Two-electron density-matrix bounds for quintet MoH⁺, (6e, 7o)

The bond length is set to 1.68 Å. H is the Coulomb Hamiltonian of 6 electrons in the 7 natural orbitals of a ⁵A₁ CASSCF/def2-TZVP (core potential on Mo) solution, with 4 inner orbitals (2 a₁, 1 b₁, 1 b₂) kept full. This finite model is defined by its integrals in double precision, and its lower bounds say nothing about the continuum.

Orbitals (C2v labels; main atomic weights; outer means beyond the valence shells):
1 (a₁): σ; H 1s 59%, Mo 4d 34%
2 (a₁), 3 (a₂): Mo 4dδ
4 (b₁), 5 (b₂): Mo 4dπ
6 (a₁): σ*; Mo 4d 49%, H 1s 40%
7 (a₁): outer H sσ

The determinant Φ with occupations |2111100⟩ and unpaired spins up lies at −67.8452 hartree. E is H's lowest quintet eigenvalue, in millihartree (mEh) from there, and −E will be called the correlation energy. How closely does each positivity condition bound E, and what does it forbid?

Energy bounds are rounded outwards (lower ones down, upper ones up). The gaps and percentages that follow come from the printed numbers, and are rounded up where marked ≤.

⟨H⟩ is linear in the one- and two-electron density matrices (the moments), so its minimum under conditions that every state obeys is a lower bound, here certified in interval arithmetic. The minimizing moments are called the optimum. With annihilators a, occupations n = a†a and their total N, ⟨B†B⟩ ≥ 0 for any linear combination B of monomials aa (D), a†a† (Q) or a†a (G). With S_z = S = 2, the sum rules are ⟨X(N↑ − 5)⟩ = ⟨X(N↓ − 1)⟩ = ⟨XS₊⟩ = 0 for X = 1 or a†a. They fix 10 ↑↑, 5 ↑↓ and 0 ↓↓ electron pairs, and 1, 12 and 15 hole pairs. The 513 distinct moments fill blocks of these sizes.
operators | A₁ | A₂ | B₁ | B₂
D, Q, ΔS_z = 0 | 19 | 10 | 10 | 10
D, Q, ΔS_z = ±1 | 6 | 5 | 5 | 5
G, ΔS_z = 0 | 38 | 20 | 20 | 20
G, ΔS_z = ±1 | 19 | 10 | 10 | 10

H couples Φ by V = 146 mEh to a function with occupations |0111120⟩ that lies Δ = 836 above it, so those two alone reach about Δ/2 − √(V² + Δ²/4) = −25. Full CI (35 ⁵A₁ functions) gives a state Ψ with the leading weights |2111100⟩ 0.955, |0111120⟩ 0.027, |1111110⟩ 0.015, |0111102⟩ 0.0023, |1111101⟩ 0.00021 and occupations 1.925, 1.000, 1.000, 1.000, 1.000, 0.070, 0.005. Ψ proves E ≤ −33.6923 and is numerically exact, so a lower bound's gap to that is its own slack. Among cheaper upper bounds, CISD (30 functions) gives −33.6923, with excitations counted by orbital occupations.

In the ladder, Pauli caps each spin orbital at one electron. An eigenvalue is the least value of a condition's mean square over B with coefficients of norm 1, and the last column has those below −10⁻⁵ of the next two conditions, at each optimum.
conditions | E ≥ | gap | gap over −E | seconds | eigenvalues
D | −1002 | 968.3077 | 2874% | 0.1 | Q −2.0, G −5.7
D+Pauli | −425 | 391.3077 | 1161% | 0.1 | Q −1.0, G −2.3
DQ | −36.25 | 2.5577 | 7.6% | 0.1 | G −0.017
DG | −33.6924 | 0.0001 | ≤ 0.00030% | 0.2 | –
DQG | −33.6924 | 0.0001 | ≤ 0.00030% | 0.2 | –

D alone lets orbital 1 [σ] hold 2.72 electrons, and Pauli closes 60% of the D gap.

The D+Pauli optimum violates Q, for example on orbitals 1 [σ] and 4 [Mo 4dπ]. For B = a†₁↑a†₄↑, B†B = (1−n₁↑)(1−n₄↑) = 1 − n₁↑ − n₄↑ + n₁↑n₄↑ has the rounded mean 0.000 in Ψ, but −0.910 in that optimum. In all, Q closes 99.3% of the D+Pauli gap. Imposing this inequality alone gives E ≥ −410, or 3.9% of the gain from Q. All of Q on these 2 orbitals gives E ≥ −333, or 24% of that gain.

The DQ optimum violates G, for example on orbital 1 [σ]. For B = a†₁↑a₁↓, B†B = (1−n₁↑)n₁↓ = n₁↓ − n₁↑n₁↓ has the mean 0.005 in Ψ, but −0.008 in that optimum. In all, G closes 99.996% of the DQ gap. Imposing this inequality alone gives E ≥ −35.99, or 10% of the gain from G.

The optima's moments, here and above, are uncertified. In this selection, n with no arrow counts both spins, and S is an orbital's spin.
rounded mean of | Ψ | DQG | DQ
n₁ | 1.925 | 1.925 | 1.925
n₂, n₃ | 1.000 | 1.000 | 1.000
n₄, n₅ | 1.000 | 1.000 | 0.997
n₆ | 0.070 | 0.070 | 0.074
n₇ | 0.005 | 0.005 | 0.007
a†₆↑a†₆↓a₁↓a₁↑ | −0.162 | −0.162 | −0.172
a†₇↑a†₇↓a₁↓a₁↑ | −0.047 | −0.047 | −0.061
a†₇↑a†₇↓a₆↓a₆↑ | 0.008 | 0.008 | 0.011
S₂·S₃ | 0.250 | 0.250 | 0.249

So −33.6924 ≤ E ≤ −33.6923.